A one-dimensional complex A₃B with contact forces

The real line holds three bosons A of mass 9 and charge −1 and one particle B of mass 5 and charge 6. H = Σpᵢ²/2mᵢ + Σgᵢⱼδ(xᵢ − xⱼ) over six pairs (ħ = 1), with the charges' products g(AA) = 1 and g(AB) = −6. Is A₃B stable, and where is the bottom E of its spectrum?

Decimal bounds, including those on the margin of stability, are rounded outwards (lower ones down, upper ones up). Percentages come from the printed bounds.

A pair of reduced mass μ has the cusp exp(−κ|x|), with κ = −μg: κ(AA) = −1 × 9/2 = −9/2 and κ(AB) = 6 × 45/14 = 135/7. So AB is bound at −½ × 135/7 × 6 = −405/7.

Hall–Post: the internal kinetic energy is the sum of the pairs' relative ones with weights (mᵢ + mⱼ)/32, and each weight divides that pair's energy. Dropping the AA repulsion leaves E ≥ −3 × (405/7)/(7/16) = −19440/49 ≥ −396.7347.

Barta: E is at least the least Hψ/ψ of any positive ψ. The product ψ of the six cusps cancels every δ, and decays in each gap at the rate a = Σκ of the pairs spanning it. With vᵢ = −∂ᵢ ln ψ/mᵢ, the two orderings up to reflection have
ordering | a | v | Hψ/ψ = −Σ½mv² | probability
AAAB | 72/7, 207/7, 405/7 | −8/7, −15/7, −22/7, 81/7 | −288/49 − 2025/98 − 2178/49 − 32805/98 = −19881/49 | 8/53
AABA | 72/7, 207/7, 72/7 | −8/7, −15/7, 27/7, 8/7 | −288/49 − 2025/98 − 3645/98 − 288/49 = −3411/49 | 45/53
The least value, in AAAB, proves E ≥ −19881/49 ≥ −405.7347. The probabilities go as 1/Πa, and averaging gives E ≤ −44649/371 ≤ −120.3477.

The v need not be a gradient. Squaring ∂ᵢ + mᵢvᵢ proves E ≥ −max Σ½mv² whenever the separation speeds of two neighbours, before and after their exchange, add up to at least −2g: −2 for AA and 12 for AB. The optimum rounds to this, with v reversed and negated in mirror images.
ordering | v | Σ½mv²
AAAB | −0.43, −1.43, −2.43, 7.7 | 184.83115
AABA | −2.43, −3.43, 2.57, 4.44 | 184.73755
In AAAB, for instance, AA has 2 × (−1) = −2 and AB has 10.13 + 1.87 = 12 with AABA. Hence E ≥ −184.83115.

For an upper bound, let the rate in a gap depend freely on the two groups that it separates: a = 22.6 for A–A₂B, 46.8 for B–A₃ and 38.9 for A₂–AB.
ordering | probability | v | Σ½mv² | contacts Σga
AAAB | 0.3256 | −113/45, −163/90, −79/90, 9.36 | 265.6 | 22.6 + 38.9 − 280.8 = −219.3
AABA | 0.6744 | −113/45, −163/90, 3.26, 113/45 | 98.08 | 22.6 − 233.4 − 135.6 = −346.4
The unrounded entries give E ≤ −152.3681, and sums of 3, 8 and 24 such functions, with identical particles told apart and then symmetrized, give −158.4353, −160.1132 and −160.7967 (1.1 s).

Against E ≤ −160.7967, relative gaps are 147% for Hall–Post, 152% for Barta and 15% for the unrounded v, whose bound is −184.7851 (5 ms). Dropping the AA repulsion lowers that to −213.166. Uncertified, the optimum's multipliers (and the trial state) give probability 0.491 (0.622) to AABA and 0.509 (0.378) to AAAB, while ⟨δ⟩ is 7.06 (10.80) for AA and 21.71 (19.66) for AB.

The same bound on the fragments gives thresholds of at least −121.8915 for A + A₂B, −405/7 for A₂ + AB and 0 for B + A₃. So A₃B is stable, by at least 38.9052, or about 24% of |E|.